Exactly solvable pieces for the spin-2 Heisenberg model on a bond-depleted simple cubic lattice, J = (1, 1, 1)

Spins 2 sit on an infinite simple cubic lattice with 1/6 of its bonds removed. Its 3D cell has eight sites (A1 to A4, B1 to B4), and B3(1,0,0) is B3 shifted by (1,0,0) cells. Each cell's 20 bonds form three symmetry classes:
class 1, J₁ = 1: A1–B3, A1–B3(1,0,0), A2–B2, A2–B2(1,0,0), A3–B1, A3–B1(−1,0,0), A4–B4, A4–B4(−1,0,0) (making chains)
class 2, J₂ = 1: A1–B1, A1–B4, A2–B1, A2–B4, A3–B2, A3–B3, A4–B2, A4–B3 (making squares)
class 3, J₃ = 1: A1–A3(1,0,1), A1–A4(0,−1,0), A2–A3(1,1,0), A2–A4(0,0,−1) (making squares)
H = Σ J Sᵢ·Sⱼ counts each bond once, with ħ = 1. Bound the ground-state energy per site, e.

Decimal bounds are rounded outwards (lower ones down, upper ones up). Gaps and percentages come from the printed numbers.

Let cₖ be the mean of ⟨S·S⟩ over class k. The classes have 1, 1 and 1/2 bonds per site, so e = c₁ + c₂ + (1/2)c₃. An operator inequality on a small piece, averaged over its symmetry copies, constrains c₁, c₂ and c₃ in any state. Minimizing e under such constraints gives a lower bound. A piece's sites are numbered as listed, and a sum of spins shares its letter with its quantum number.

Single bonds allow −6 ≤ c₁, c₂, c₃ ≤ 4, so e ≥ −15, with the optimum c = (−6, −6, −6).

Stars.
(a) On the four-arm star {A1, B1, B3, B4, B3(1,0,0)}, K = S₂+S₃+S₄+S₅ and T = S₁+K give S₁·K = (1/2)T(T+1) − (1/2)K(K+1) − 3, with minimum −18 at (K, T) = (8, 6) (next −16 at (7, 5), then −14 at (6, 4)). Its bonds 1–3, 1–5 (class 1) and 1–2, 1–4 (class 2) give 2c₁ + 2c₂ ≥ −18, which the last optimum's −24 violates.
(b) On the six-arm star {A1, B1, B3, B4, A4(0,−1,0), B3(1,0,0), A3(1,0,1)}, K = S₂+…+S₇ and T = S₁+K give S₁·K = (1/2)T(T+1) − (1/2)K(K+1) − 3, with minimum −26 at (K, T) = (12, 10) (next −24 at (11, 9), then −22 at (10, 8)). Its bonds 1–3, 1–6 (class 1), 1–2, 1–4 (class 2) and 1–5, 1–7 (class 3) give 2c₁ + 2c₂ + 2c₃ ≥ −26, which the last optimum's −36 violates.
By (a) and (b), e = (1/4)(2c₁ + 2c₂) + (1/4)(2c₁ + 2c₂ + 2c₃) ≥ −9/2 − 13/2 = −11, now at c = (−5, −4, −4).

Complete multipartite pieces.
(c) On the square {A1, A3, B1, B3} (opposite corners first), K = S₁+S₂, L = S₃+S₄ and T = K+L give K·L = (1/2)T(T+1) − (1/2)L(L+1) − (1/2)K(K+1), with minimum −20 at (K, L, T) = (4, 4, 0) (next −19 at (4, 4, 1)). Its bonds 1–4, 2–3 (class 1) and 1–3, 2–4 (class 2) give 2c₁ + 2c₂ ≥ −20, which the last optimum's −18 satisfies.
They gain nothing, as c = (−5, −4, −4) still satisfies all 3 inequalities kept for these pieces. The others are 4c₂ ≥ −20, from equal weights on the square {A1, A2, B1, B4} (opposite corners first); and 4c₃ ≥ −20, from equal weights on the square {A1, A2(0,−1,1), A4(0,−1,0), A3(1,0,1)} (opposite corners first).

Trial states give upper bounds.
Put B1, B2, B3 and B4 down and A1, A2, A3 and A4 up, reversing with each step along the second or third axis. Then 8 of 8, 8 of 8 and 4 of 4 bonds are antiparallel, so c = (−4, −4, −4) and e ≤ −10.
On each antiparallel bond, with i up and j down, now apply exp(−2iθ SˣᵢSʸⱼ), and write s = sin θ, u = cos θ. These gates commute, and a partner of spin S shortens a site's mean spin by u^(2S). Summing 2S over a site's partners gives m = 24 (A1, A2, A3, A4) and 16 (B1, B2, B3, B4). With g = uᵐ⁻¹, a gated bond's ⟨S·S⟩ is multiplied by gᵢgⱼ + s(gᵢ + gⱼ):
  c₁ = −4u³⁸ − 4su¹⁵ − 4su²³
  c₂ = −4u³⁸ − 4su¹⁵ − 4su²³
  c₃ = −4u⁴⁶ − 8su²³
At s = 0.05, c ≈ (−4.2048, −4.2048, −4.1649) and e ≤ −10.4920.

Each row keeps the pieces above it, except in the last column. Gaps run from the exact fractions above to the −10.4920 of the gated state, relative to its magnitude.
pieces added | inequalities kept for these pieces (the strongest for each left side) | e ≥ | gap | e ≥ from these and single bonds
single bonds | 6 | −15.0000 | 43% | −15.0000
stars | 16 | −11.0000 | 4.8% | −11.0000
complete multipartite pieces | 3 | −11.0000 | 4.8% | −12.5000
The last column also rests on:
  for complete multipartite pieces, e = (1/2)(2c₁ + 2c₂) + (1/8)(4c₃) ≥ −10 − 5/2 = −25/2
Of the inequalities kept in all rows together, 14 aren't printed above, as no bound in the table needs them.

So −11.0000 ≤ e ≤ −10.4920. The gated state leaves slack 1.1808 in (a) and 0.8510 in (b). Multiplied by 1/4 and 1/4, that is 58% and 42% of the gap of 0.5080. With e ≤ −10.4920, single bonds and the lettered inequalities force c₁ ≤ −1.984; c₂ ≤ −1.984; −5.016 ≤ c₃ ≤ −2.984.

Varying J₂ alone also uses:
  2c₂ + c₃ ≥ −14, from equal weights on the three-arm star {A1, B1, B4, A4(0,−1,0)}
  2c₁ + c₃ ≥ −14, from equal weights on the three-arm star {A1, B3, A4(0,−1,0), B3(1,0,0)}
The bound is then a broken line:
J₂ | optimal c | e ≥
0 to 1 | (−5, −4, −4) | −7 − 4J₂
1 to 2 | (−4, −5, −4) | −6 − 5J₂